Pairing of 20 active neutrons in the orbits below ²⁰⁸Pb: quasi-spin bounds

Above a frozen core, the model keeps six levels (h9/2, f7/2, i13/2, p3/2, f5/2, p1/2) at ε = 0, 1.1, 1.8, 2.5, 2.8, 3.4 MeV, with room for Ω = 5, 4, 7, 2, 3, 1 time-reversed pairs. All 20 neutrons are paired (seniority 0). With p_j pairs in level j, and S₊ = Σ S_j₊ creating a pair in any state,
H = 2.2 p₂ + 3.6 p₃ + 5 p₄ + 5.6 p₅ + 6.8 p₆ − G S₊S₋, G = 0.8 MeV.
Bound the lowest energy E in this sector.

Bounds are rounded outwards (lower ones down, upper ones up), and the terms that go into them to the safe side. Gaps come from the printed numbers, unless stated otherwise.

The levels are quasi-spins 5/2, 2, 7/2, 1, 3/2, 1/2, with S_j₊S_j₋ = p_j(Ω_j − p_j + 1). The Fermi sea p = (5, 4, 1, 0, 0, 0) gives E ≤ 12.4 − 0.8·(5·1 + 4·1 + 1·7) = −0.4. The total quasi-spin is ≤ 11, so its Casimir gives S₊S₋ ≤ 10·13 = 130 and E ≥ 12.4 − 0.8·130 = −91.6. The state φ that attains 130 fills each level to 5/11, and has energy (5/11)·67.6 − 104 ≤ −73.2.

Cauchy–Schwarz. With weights w = 0.21, 0.18, 0.29, 0.11, 0.13, 0.08 of sum 1, S₊S₋ ≤ Σ S_j₊S_j₋/w_j, so H ≥ Σ f_j(p_j) with convex f_j:
f₁ = −(0.8/0.21) p(6 − p), increments −19.0, −11.4, −3.8, 3.8, 11.4
f₂ = 2.2 p − (0.8/0.18) p(5 − p), increments −15.6, −6.7, 2.2, 11.1
f₃ = 3.6 p − (0.8/0.29) p(8 − p), increments −15.7, −10.2, −4.7, 0.8, 6.4, 11.9, 17.4
f₄ = 5 p − (0.8/0.11) p(3 − p), increments −9.5, 5.0
f₅ = 5.6 p − (0.8/0.13) p(4 − p), increments −12.9, −0.6, 11.8
f₆ = 6.8 p − (0.8/0.08) p(2 − p), increments −3.2
The 10 smallest increments end at −3.8 (next: −3.2) and give p = (3, 2, 3, 1, 1, 0), so E ≥ −34.29 − 22.27 − 30.58 − 9.55 − 12.87 + 0 ≥ −109.6.

Schur complement. The state φ draws 10 of 22 places without replacement, so its energy variance is (10·12/21)·[300.4/22 − (67.6/22)²] ≤ 24.08. Orthogonal to φ the quasi-spin is ≤ 10, so S₊S₋ ≤ 9·12 and H ≥ 12.4 − 0.8·108 = −74. With φ's energy rounded down, the lower root of (−73.28 − E)(−74 − E) = 24.08 gives E ≥ −78.57.

Two-level pieces. Write H as a sum of five pieces, each with one step of the spectrum and a share of G, so that E is at least the sum of their minima. With q pairs above level k, a piece is tridiagonal in q, for two quasi-spins that Perron–Frobenius makes maximal.
k | piece | quasi-spins | q | lowest ≥
1 | 2.2 q − 0.288 S₊S₋ | 5/2, 17/2 | 5 to 10 | −21.214
2 | 1.4 q − 0.208 S₊S₋ | 9/2, 13/2 | 1 to 10 | −19.362
3 | 1.4 q − 0.184 S₊S₋ | 8, 3 | 0 to 6 | −20.638
4 | 0.6 q − 0.064 S₊S₋ | 9, 2 | 0 to 4 | −7.437
5 | 1.2 q − 0.056 S₊S₋ | 21/2, 1/2 | 0 to 1 | −6.963
Piece 1 has diagonal (−9.16, −9.84, −9.368, −7.744, −4.968, −1.04) and off-diagonal −0.288·(√360, √616, √720, √648, 20). Shifted by 21.214, its pivots are 12.1, 8.90, 6.10, 3.68, 1.66, 0.19 > 0.
Piece 4 has diagonal (−5.76, −5.416, −4.816, −3.96, −2.848) and off-diagonal −0.064·(√360, √540, √528, √336). Shifted by 7.437, its pivots are 1.68, 1.14, 0.684, 0.314, 0.20 > 0.
Piece 5 has diagonal (−6.72, −5.408) and off-diagonal −0.056·(√120). Shifted by 6.963, its pivots are 0.243, 0.0064 > 0.
Summing all five, E ≥ −75.62.

Barta. No off-diagonal element of H is positive, so E is at least the least local energy Hψ/ψ of any ψ > 0. With the amplitude Π x_j^p_j on each placement of the 10 pairs, Hψ/ψ = Σ 2ε_j p_j − G[10 + (Σ p_j/x_j)(Σ (Ω_j − p_j) x_j)]. For x = 1, 0.884, 0.812, 0.755, 0.731, 0.688, the five lowest of the 602 fillings p and the highest are
(5, 4, 1, 0, 0, 0): 12.4 − 0.8·(10 + 10.7565·9.263) ≥ −75.31
(5, 3, 2, 0, 0, 0): 13.8 − 0.8·(10 + 10.8568·9.335) ≥ −75.28
(0, 0, 4, 2, 3, 1): 48 − 0.8·(10 + 13.133·10.972) ≥ −75.28
(0, 0, 7, 0, 3, 0): 42 − 0.8·(10 + 12.7247·10.734) ≥ −75.27
(0, 0, 5, 1, 3, 1): 46.6 − 0.8·(10 + 13.04·10.915) ≥ −75.27
(2, 4, 0, 0, 3, 1): 32.4 − 0.8·(10 + 12.083·10.194) ≥ −74.14
So E ≥ −75.31.

The projected BCS state (S₁₊ + 0.88 S₂₊ + 0.81 S₃₊ + 0.75 S₄₊ + 0.73 S₅₊ + 0.68 S₆₊)¹⁰|0⟩/10! has a squared norm of about 21955, the t¹⁰ coefficient of (1 + t)⁵ (1 + 0.7744 t)⁴ (1 + 0.6561 t)⁷ (1 + 0.5625 t)² (1 + 0.5329 t)³ (1 + 0.4624 t). It has ⟨p⟩ ≈ 2.73, 1.92, 3.05, 0.794, 1.15, 0.349 and, from unrounded values, Σ 2ε_j⟨p_j⟩ ≤ 28.0126 and ⟨S₊S₋⟩ ≥ 128.3117, so E ≤ 28.0126 − 0.8·128.3117 ≤ −74.636. Barta's least and greatest local energies Hψ/ψ for a converged ψ > 0 (602 components, 20 ms) give −74.638 ≤ E ≤ −74.637, with ⟨p⟩ ≈ 2.73, 1.92, 3.07, 0.795, 1.14, 0.349. That upper bound is a gain of 74.237 MeV on the sea, of which this projected state misses 0.0013%.

The column G = 0.8 gives the gap from each lower bound above to −74.637, as a share of that gain. The other two use their own gains, and retuned, unrounded bounds.
method | G = 0.2 | G = 0.8 | G = 3.2 | time
Casimir | 136% | 23% | 5.2% | <1 ms
Cauchy–Schwarz | 69% | 47% | 43% | 70 ms
Schur | 106% | 5.3% | 0.034% | <1 ms
two-level pieces | 25% | 1.3% | 0.074% | 90 ms
Barta | 17% | 0.91% | 0.048% | 20 ms